Certified correlations of the spin-½ XXZ chain with a field along x

Each site n ∈ ℤ has a spin Sₙ of length ½ (ħ = 1), and

H = Σₙ [SˣₙSˣₙ₊₁ + SʸₙSʸₙ₊₁ − 0.5 SᶻₙSᶻₙ₊₁ − 0.25 Sˣₙ].

Bound the mean of O = SˣₙSˣₙ₊₁ + SʸₙSʸₙ₊₁, averaged over n, in every ground state, and then other correlations.

Bounds are rounded outwards (lower ones down, upper ones up). Widths come from the printed bounds.

The spectrum of O runs from −0.5 to 0.5. A matrix-product state of bond dimension χ = 48 has energy at most U = −0.2786 per site. A ground state of H is a trial state for H + tΣₙO, so if that operator's energy is at least L(t), then t⟨O⟩ ≥ L(t) − U.

For t = 2, that operator is the sum of the translates of

K = 1.5 (Sˣ₁Sˣ₂ + Sʸ₁Sʸ₂) + 1.5 (Sˣ₂Sˣ₃ + Sʸ₂Sʸ₃) − 0.25 Sᶻ₁Sᶻ₂ − 0.25 Sᶻ₂Sᶻ₃ − 0.055 Sˣ₁ − 0.14 Sˣ₂ − 0.055 Sˣ₃.

The lowest of the 8 levels of K is −1.0029. So ⟨O⟩ ≥ (−1.003 + 0.2786)/2 ≥ −0.363.

For t = −0.5, take

K = 0.25 (Sˣ₁Sˣ₂ + Sʸ₁Sʸ₂) + 0.25 (Sˣ₂Sˣ₃ + Sʸ₂Sʸ₃) − 0.25 Sᶻ₁Sᶻ₂ − 0.25 Sᶻ₂Sᶻ₃ − 0.06 Sˣ₁ − 0.13 Sˣ₂ − 0.06 Sˣ₃.

The lowest of the 8 levels of K is (13 − √5169)/400 ≈ −0.1472. So ⟨O⟩ ≤ (−0.148 + 0.2786)/(−0.5) ≤ −0.261.

Averaged over translations, any state's density matrix on S₁…S₆ has equal marginals on its first and last five spins. Minimizing the energy over all such matrices, at round values of t picked with hindsight from the optimization below, gives:

t | L(t) | ⟨O⟩
−1 | −0.161 | ≤ −0.117
−0.5 | −0.145 | ≤ −0.267
−0.2 | −0.2226 | ≤ −0.280
10 | −3.612 | ≥ −0.334
20 | −6.945 | ≥ −0.334
50 | −16.945 | ≥ −0.334

With t optimized for each side, and shown rounded, the interval closes as follows. Each row rests on separate certificates, which are not printed. At infinite t, H drops out, which leaves a bound on O alone, such as an end of its spectrum. Widths are fractions of the operator's spectral range.

cluster | L(0) | best t (lower, upper) | ⟨O⟩ | width | time
S₁S₂ | −0.37501 | ∞, −0.444 | −0.5 to −0.282 | 22% | 0.03 s
S₁S₂S₃ | −0.300 | ∞, −0.44 | −0.354 to −0.282 | 7.2% | 0.04 s
S₁…S₄ | −0.299 | ∞, −0.406 | −0.354 to −0.285 | 6.9% | 0.05 s
S₁…S₅ | −0.2863 | 15, −0.33 | −0.334 to −0.289 | 4.5% | 0.08 s
S₁…S₆ | −0.2863 | 15, −0.33 | −0.334 to −0.289 | 4.5% | 0.3 s

Without any U, S₁…S₆ allows −0.334 to 0.334; with U = −0.24999 (χ = 1), −0.334 to −0.218; with U = −0.273 (χ = 2), −0.334 to −0.273; with U = −0.2773 (χ = 4), −0.334 to −0.285.

The same method bounds other means. The last two columns, from the density matrix that gives L(0) and from the trial state, are uncertified.

operator | spectral range | proved on S₁…S₆ | width | at L(0) | trial state
SˣₙSˣₙ₊₁ + SʸₙSʸₙ₊₁ | 1 | −0.334 to −0.289 | 4.5% | −0.322 | −0.304
SᶻₙSᶻₙ₊₁ | 0.5 | −0.112 to −0.047 | 13% | −0.082 | −0.070
Sˣₙ | 1 | −0.016 to 0.070 | 8.6% | 0.019 | 0.037
SˣₙSˣₙ₊₁ | 0.5 | −0.219 to −0.065 | 31% | −0.150 | −0.109
SʸₙSʸₙ₊₁ | 0.5 | −0.230 to −0.092 | 28% | −0.172 | −0.196
SˣₙSˣₙ₊₂ | 0.5 | 0.032 to 0.205 | 35% | 0.123 | 0.073
SᶻₙSᶻₙ₊₂ | 0.5 | −0.057 to 0.006 | 13% | −0.030 | −0.019
SʸₙSʸₙ₊₂ | 0.5 | 0.054 to 0.221 | 33% | 0.147 | 0.172
SˣₙSˣₙ₊₃ | 0.5 | −0.203 to −0.005 | 40% | −0.117 | −0.051

These averages over n have consequences. The spins Sₙ and Sₙ₊₁ are entangled for at least some n, as −0.289 < −0.25, the limit for separable states. The term −0.5 SᶻₙSᶻₙ₊₁ has a positive mean energy, at least 0.023. The signs of ⟨Sˣₙ⟩ and ⟨SᶻₙSᶻₙ₊₂⟩ stay open.